Lower bounds from spin-reflection positivity for an acyclic C₁₁H₁₃ non-Kekulé triradical in the Pariser–Parr–Pople model

The molecule is C₁₁H₁₃, with the SMILES [CH2]C(=C)C(C([CH2])=C)=C([CH2])C=C. Its 11 carbons, numbered in that order, have one π orbital each, and the 10 bonds are 1–2–3, 4–5–6, 8–9, 10–11, 2–4, 4–8, 5–7 and 8–10. The Hamiltonian is H = −t Σ hᵢⱼ + U Σ nᵢ↑nᵢ↓ + Σ Vᵢⱼ(nᵢ − 1)(nⱼ − 1), where hᵢⱼ = Σσ (c†ᵢσ cⱼσ + h.c.) hops along a bond. Here t = 2.4 eV and U = 11.26 eV. The geometry is idealized as flat, with bonds of 1.4 Å and 120° angles; 1–2–4–5, 2–4–5–7, 2–4–8–9 and 4–8–10–11 are trans. The last sum has each pair of atoms once. At r Å apart, Vᵢⱼ is Ohno's form U/√(1 + (Ur/14.4)²) rounded to 0.01 eV, which at the shortest distances gives 7.59 eV at 1.40 Å, 5.25 eV at 2.425 Å and 4.68 eV at 2.80 Å.

E(M) is the lowest energy of this finite lattice model with 11 π electrons and Sᶻ = M, that is, with total spin at least M. We certify these energies and the spin gap.

Bounds are rounded outwards (lower ones down, upper ones up), unless marked ≈. Differences and percentages come from the printed numbers, and errors marked < are rounded up.

Atoms 1, 3, 4, 6, 7, 9 and 10 form one sublattice, against four in the other, and we start from half the difference, M = 3/2. Exchange particles and holes for the down spins, with a sign on one sublattice. A state becomes a 330×330 matrix W, indexed by the occupations a of seven up electrons and b of seven down holes. H acts as L(W) = TW + WT + D∘W, where T is the spinless hopping, ∘ multiplies entries, and D(a, b) = ½Σᵢⱼ Vᵢⱼ(aᵢ − bᵢ)(aⱼ − bⱼ) with Vᵢᵢ = 11.26 eV. Moving one electron from atom 1 to 2 costs D = 11.26 − 7.59 = 3.67 eV. The matrix V has no eigenvalue below 1.70 eV, so the cross term −a·Vb is minus a Gram matrix.

Replacing a Hermitian W by |W| can't raise that term and changes no other, so some lowest state has W₀ ⪰ 0 (Lieb). If W ≻ 0 and L(W) ⪰ eW, then E(3/2) tr(W₀W) = tr(W₀L(W)) ≥ e tr(W₀W). This matrix form of Barta's bound needs only 330×330 factorizations for 108,900 amplitudes. The Hückel levels are ±5.413, ±3.740, ±3.394, ±1.673 and 0 (three times) eV. W = 1 has L(W) = 2T, so the lowest seven give e ≈ 2×(−14.220) = −28.440 eV. The best determinant found gives −19.26139 eV and a converged Lanczos vector −20.31322 eV. Errors below are measured from the latter, as shares of the correlation energy between the two, 1.05183 eV.

The matrix exp(−βT) is a projected spin-density-wave state, and multiplying its entries by exp(−gD), a Jastrow factor, keeps it positive (β and g are in 1/eV). With tr W² = 1 and δ = 10⁻⁷ added to the diagonal, the largest e and the Rayleigh quotient bracket E(3/2) (a dash is below −100):

β | g = 0 | g = 0.02 | g = 0.05 | g = 0.07 | g = 0.1
0.3 | [−29.9, −17.6] | [−22.7, −17.4] | [−21.9, −16.9] | [−22.2, −16.4] | [−22.6, −15.6]
0.5 | [–, −18.7] | [−65, −18.9] | [−23.7, −19.0] | [−21.26, −18.9] | [−21.7, −18.5]
0.7 | [–, −18.8] | [–, −19.2] | [−36, −19.59] | [−23.3, −19.65] | [−21.9, −19.52]
1.5 | [–, −18.5] | [–, −19.1] | [−59, −19.79] | [−41, −20.03] | [−32, −20.14]
3 | [–, −18.4] | [–, −19.0] | [–, −19.74] | [–, −20.00] | [–, −20.14]
10 | [–, −18.4] | [–, −19.0] | [–, −19.73] | [–, −19.99] | [–, −20.13]

The best lower bound here, at β = 0.5 and g = 0.07, errs by 90%, and the best upper bound, at β = 1.5 and g = 0.1, by 16%. The latter state's own lower bound is worse than that of W = 1. Lanczos vectors grown from W = 1 needn't be positive, so δ is tuned for their lower bounds.

steps | least eigenvalue of W | δ | E(3/2) ≥ | error | E(3/2) ≤ | error
4 | −0.04 | 0.1 | −23.50 | 303% | −16.418 | 370%
8 | −0.02 | 0.1 | −21.62 | 124% | −19.674 | 61%
12 | −0.01 | 0.1 | −23.44 | 297% | −20.263 | 4.8%
16 | −7×10⁻⁴ | 0.01 | −22.68 | 225% | −20.3109 | 0.22%
24 | −5×10⁻⁵ | 0.001 | −21.24 | 88% | −20.31320 | 0.0019%
32 | −3×10⁻⁶ | 3×10⁻⁵ | −20.336 | 2.2% | −20.31322 | <0.0010%

After 87 Lanczos steps, W's eigenvalues begin 0.937, 0.185, 0.160, 0.133 and 0.116. With δ = 10⁻⁹ it proves −20.31323 ≤ E(3/2) ≤ −20.31322 eV, in 1.1 s. Other sectors go the same way.

M | size of W | free electrons | E(M) ≥ | E(M) ≤ | E(M) − E(M − 1)
1/2 | 462 | −28.440 | −20.3133 | −20.3132 | –
3/2 | 330 | −28.440 | −20.3133 | −20.3132 | [−0.0001, 0.0001]
5/2 | 165 | −25.094 | −17.9343 | −17.9342 | [2.3789, 2.3791]
7/2 | 55 | −18.306 | −12.8249 | −12.8248 | [5.1093, 5.1095]
9/2 | 11 | −10.826 | −7.4676 | −7.4675 | [5.3572, 5.3574]
11/2 | 1 | 0.000 | 0.0000 | 0.0000 | [7.4675, 7.4676]

So E(3/2) belongs to a quartet, no state lies more than 0.0001 eV below it, and the lowest state of higher spin is 2.3789 to 2.3791 eV above it, against 3.346 eV for free electrons.